Proving Temple's hypothesis for ¹A′, ³A′ and ³A″ in LiHeH⁴⁺ (isosceles triangle with apex angle 120°, R = 2 bohr)

Two electrons move in the continuum around fixed nuclei: Li and H are each a distance R from He, at an angle of 120°, where R = 2. In atomic units Ĥ = h₁ + h₂ + 1/r₁₂, with h = −∇²/2 − 3/r_Li − 2/r_He − 1/r_H. Energies omit the nuclear repulsion, 2/2 + 6/2 + 3/3.464 ≈ 4.866. The point group is Cs, with Li at (1.20, 0, 0), He at (−0.74, −0.48, 0) and H at (−2.13, 0.96, 0). In each of the sectors ¹A′ (totally symmetric), ³A′ and ³A″ (transforming like z), the levels are E₀ ≤ E₁ ≤ …, with each multiplet counted once. How much repulsion must a bound on E₁ keep for Temple's inequality to bound E₀?

Bounds are rounded outwards (lower ones and ρ down, upper ones up). Gaps and widths come from the printed numbers, and the gaps are rounded up.

For a normalized ψ of K symmetrized correlated Gaussians, λ = ⟨Ĥ⟩ is an upper bound and r = (Ĥ − λ)ψ is the residual. If λ < ρ ≤ E₁, then (Ĥ − E₀)(Ĥ − ρ) ≥ 0, which gives Temple's E₀ ≥ λ − ‖r‖²/(ρ − λ). Even with half its kinetic energy, h is certified to stay above −11.9. So with T the electrons' kinetic energy and any s > 0, Ĥ + c ≥ (T + s)/2 for c = 23.8 + s/2. Dividing the product by Ĥ + c discounts the residual's short wavelengths, and gives the weighted bound E₀ ≥ λ − μ(ρ + c)/(ρ − λ) for a certified μ ≥ 2⟨r|(T + s)⁻¹|r⟩. Both norms are rounded up far enough to cover the rounding of λ.

The states of h below −0.88 are counted by the eigenvalues above 1 of its Birman–Schwinger kernel. Expanding that in 1950 Sturmians, with a bound on the rest, shows that eigenvalue number 28 is at most 0.986, so there are only 27: 18×a′ + 9×a″. Gaussian orbitals |i⟩ approximate those, and 10×a′ + 4×a″ more, marked °, allow for correlation. Bounds on their residuals prove h ≥ Σ eᵢ|i⟩⟨i| − 0.88(1 − P), where P projects on all 41. These are the main ones used below, with their radius about the centre of charge, their mean inverse distance from each kind of centre (which shows where they sit) and their e:

orbital | √⟨r²⟩ | ⟨1/r_Li⟩ | ⟨1/r_He⟩ | ⟨1/r_H⟩ | e
1a′ | 1.30 | 2.98 | 0.51 | 0.29 | −5.804
2a′ | 1.14 | 0.57 | 2.00 | 0.50 | −4.013
3a′ | 1.85 | 0.59 | 0.63 | 0.63 | −2.475
1a″ | 1.75 | 0.74 | 0.58 | 0.34 | −2.393
4a′ | 1.7 | 0.79 | 0.76 | 0.53 | −2.331
5a′ | 2.2 | 0.61 | 0.65 | 0.66 | −2.154
2a″ | 2.2 | 0.55 | 0.58 | 0.41 | −1.807
3a″ | 2.6 | 0.42 | 0.43 | 0.35 | −1.490
9a′ | 2.8 | 0.46 | 0.44 | 0.55 | −1.402
10a′ | 3.2 | 0.39 | 0.42 | 0.37 | −1.350
4a″ | 3.4 | 0.39 | 0.37 | 0.27 | −1.303
5a″ | 3.2 | 0.39 | 0.37 | 0.39 | −1.171
7a″ | 4.1 | 0.32 | 0.33 | 0.26 | −1.027
20a′° | 2.4 | 1.32 | 0.68 | 0.52 | −0.740
12a″° | 2.6 | 0.90 | 0.67 | 0.33 | −0.360

Without repulsion a configuration has its bare energy, the sum of its e. A state with an electron outside P is only known to lie above −5.804 − 0.88 = −6.684, a ceiling on every bound from these orbitals. Bazley's projection restores part of the repulsion: by Cauchy–Schwarz, 1/r₁₂ is at least the operator that is (Q r₁₂ Q)⁻¹ on a set Q of configurations and 0 elsewhere, so that replacement lowers every level. A bound is set either by an eigenvalue of the matrix inside Q or by something left outside. Q starts from the lowest two configurations. Each later step adds the lowest one outside if that holds the bound down, and otherwise the one that gains most at that step. The first few give a certificate: with their bare energies D on a diagonal and a rounded matrix M ≥ Q r₁₂ Q, completing squares in D + M⁻¹ − x leaves as many negative ones as there are eigenvalues below x. That is done with the exact M⁻¹ and shown rounded, without terms under 0.0005, and rounding M and x can leave it a little below the table's row for the same configurations. The conclusions use each table's last row, and not these short certificates. Each table also shows how far below λ the two bounds on E₀ fall with that ρ, rounded up.

¹A′ has 28·29/2 (a′⊗a′) + 13·14/2 (a″⊗a″) = 497 configurations. With K = 256 (52 s), λ = −9.9269881, ‖r‖² = 0.319, s = 5, c = 26.3 and μ = 2.35×10⁻⁶.

added to Q | its bare energy | ρ set by | ρ | ρ − λ | Temple gap | weighted gap
nothing |  | 1a′ 2a′ | −9.817 | 0.1099881 | 2.91 | 0.0003522
(1a′)² | −5.804 − 5.804 = −11.608 | 1a′ 2a′ | −9.817 | 0.1099881 | 2.91 | 0.0003522
1a′ 2a′ | −5.804 − 4.013 = −9.817 | Q's matrix | −9.302 | 0.6249881 | 0.511 | 0.0000640
1a′ 4a′ | −5.804 − 2.331 = −8.135 | Q's matrix | −9.283 | 0.6439881 | 0.496 | 0.0000621
1a′ 9a′ | −5.804 − 1.402 = −7.206 | Q's matrix | −9.279 | 0.6479881 | 0.493 | 0.0000618
(2a′)² | −4.013 − 4.013 = −8.026 | Q's matrix | −9.277 | 0.6499881 | 0.491 | 0.0000616
1a′ 20a′° | −5.804 − 0.740 = −6.544 | Q's matrix | −9.274 | 0.6529881 | 0.489 | 0.0000613
all 497 |  | Q's matrix | −9.244 | 0.6829881 | 0.468 | 0.0000587

Dropping the repulsion already gives ρ > λ. For the first three, with x = −9.284:

rows of M | rows of M⁻¹, to four decimals | diagonal of D + M⁻¹ − x
0.741  −0.141  −0.103 | 1.3850  0.1160  0.0965 | −0.9390
−0.141  2.004  −0.386 | 0.1160  0.5286  0.1112 | −0.0044
−0.103  −0.386  1.943 | 0.0965  0.1112  0.5419 | 1.6909

The quadratic form is about 1.691(v₃ + 0.057v₁ + 0.066v₂)² − 0.944(v₁ − 0.116v₂)² + 0.0010v₂². Outside Q nothing is below 1a′ 3a′ at −8.279, so E₁ ≥ −9.284, against the table's −9.283.

³A′ has 28·27/2 (a′⊗a′) + 13·12/2 (a″⊗a″) = 456 configurations. With K = 256 (50 s), λ = −9.2847646, ‖r‖² = 0.286, s = 5, c = 26.3 and μ = 2.98×10⁻⁶.

added to Q | its bare energy | ρ set by | ρ | ρ − λ | Temple gap | weighted gap
nothing |  | 1a′ 3a′ | −8.279 | 1.0057646 | 0.285 | 0.0000534
1a′ 2a′ | −5.804 − 4.013 = −9.817 | 1a′ 3a′ | −8.279 | 1.0057646 | 0.285 | 0.0000534
1a′ 3a′ | −5.804 − 2.475 = −8.279 | 1a′ 4a′ | −8.135 | 1.1497646 | 0.249 | 0.0000471
1a′ 4a′ | −5.804 − 2.331 = −8.135 | 1a′ 5a′ | −7.958 | 1.3267646 | 0.216 | 0.0000412
1a′ 5a′ | −5.804 − 2.154 = −7.958 | Q's matrix | −7.851 | 1.4337646 | 0.200 | 0.0000384
1a′ 9a′ | −5.804 − 1.402 = −7.206 | Q's matrix | −7.847 | 1.4377646 | 0.199 | 0.0000383
1a′ 10a′ | −5.804 − 1.350 = −7.154 | Q's matrix | −7.845 | 1.4397646 | 0.199 | 0.0000382
all 456 |  | Q's matrix | −7.832 | 1.4527646 | 0.197 | 0.0000379

Dropping the repulsion already gives ρ > λ. For the first three, with x = −7.842:

rows of M | rows of M⁻¹, to four decimals | diagonal of D + M⁻¹ − x
2.06  −0.10  −0.33 | 0.4987  0.0120  0.0794 | −1.4763
−0.10  2.24  0.29 | 0.0120  0.4551  −0.0631 | 0.0181
−0.33  0.29  2.03 | 0.0794  −0.0631  0.5145 | 0.2215

The quadratic form is about −1.476(v₁ − 0.008v₂ − 0.054v₃)² + 0.226(v₃ − 0.276v₂)² + 0.0010v₂². Outside Q nothing is below 1a′ 5a′ at −7.958, so E₁ ≥ −7.958.

³A″ has 28·13 (a′⊗a″) = 364 configurations. With K = 256 (78 s), λ = −7.589383, ‖r‖² = 0.418, s = 5, c = 26.3 and μ = 2.15×10⁻⁵.

added to Q | its bare energy | ρ set by | ρ | ρ − λ | Temple gap | weighted gap
nothing |  | 1a′ 2a″ | −7.611 | −0.021617 | no bound | no bound
1a′ 1a″ | −5.804 − 2.393 = −8.197 | 1a′ 2a″ | −7.611 | −0.021617 | no bound | no bound
1a′ 2a″ | −5.804 − 1.807 = −7.611 | 1a′ 3a″ | −7.294 | 0.295383 | 1.42 | 0.001384
1a′ 3a″ | −5.804 − 1.490 = −7.294 | Q's matrix | −7.162 | 0.427383 | 0.979 | 0.000963
1a′ 5a″ | −5.804 − 1.171 = −6.975 | Q's matrix | −7.155 | 0.434383 | 0.963 | 0.000948
1a′ 7a″ | −5.804 − 1.027 = −6.831 | Q's matrix | −7.149 | 0.440383 | 0.950 | 0.000935
1a′ 12a″° | −5.804 − 0.360 = −6.164 | Q's matrix | −7.143 | 0.446383 | 0.937 | 0.000923
all 364 |  | Q's matrix | −7.123 | 0.466383 | 0.897 | 0.000885

In this order it takes two configurations to lift ρ above λ. For the first three, with x = −7.163:

rows of M | rows of M⁻¹, to four decimals | diagonal of D + M⁻¹ − x
1.786  −0.425  0.040 | 0.5841  0.1013  −0.0042 | −0.4499
−0.425  2.445  −0.116 | 0.1013  0.4274  0.0166 | −0.0206
0.040  −0.116  2.735 | −0.0042  0.0166  0.3664 | 0.2354

The quadratic form is about −0.450(v₁ − 0.225v₂ + 0.009v₃)² + 0.235(v₃ + 0.067v₂)² + 0.0012v₂². Outside Q nothing is below 1a′ 4a″ at −7.107, so E₁ ≥ −7.163, against the table's −7.162.

Below, E₀ is enclosed by λ and the smallest gap. Separate Ritz calculations bound E₁ from above. The width of E₀'s enclosure is given relative to the ionization energy (the ion's ground energy, from a separate trial function, less this level's upper bound: −5.801 + 9.926 = 4.125 for ¹A′, −5.801 + 9.284 = 3.483 for ³A′, −5.801 + 7.589 = 1.788 for ³A″).

sector | leading configurations of E₀ → E₁ (uncertified) | E₀ | width | E₁ | E₁ − E₀
¹A′ | (1a′)² (92%) → 1a′ 2a′ (93%) | [−9.9270468, −9.9269881] | 0.0014% | [−9.244, −9.213] | [0.682, 0.715]
³A′ | 1a′ 2a′ (over 99%) → 1a′ 3a′ (77%) | [−9.2848025, −9.2847646] | 0.0011% | [−7.832, −7.819] | [1.452, 1.466]
³A″ | 1a′ 1a″ (91%) → 1a′ 2a″ (85%) | [−7.590268, −7.589383] | 0.049% | [−7.123, −7.106] | [0.466, 0.485]

The second Ritz value of ψ's Gaussians, −7.802 in ³A′, is above E₁ and would be a false ρ. The lowest triplet is ³A′, as the same methods give ³A″ ≥ −7.590268.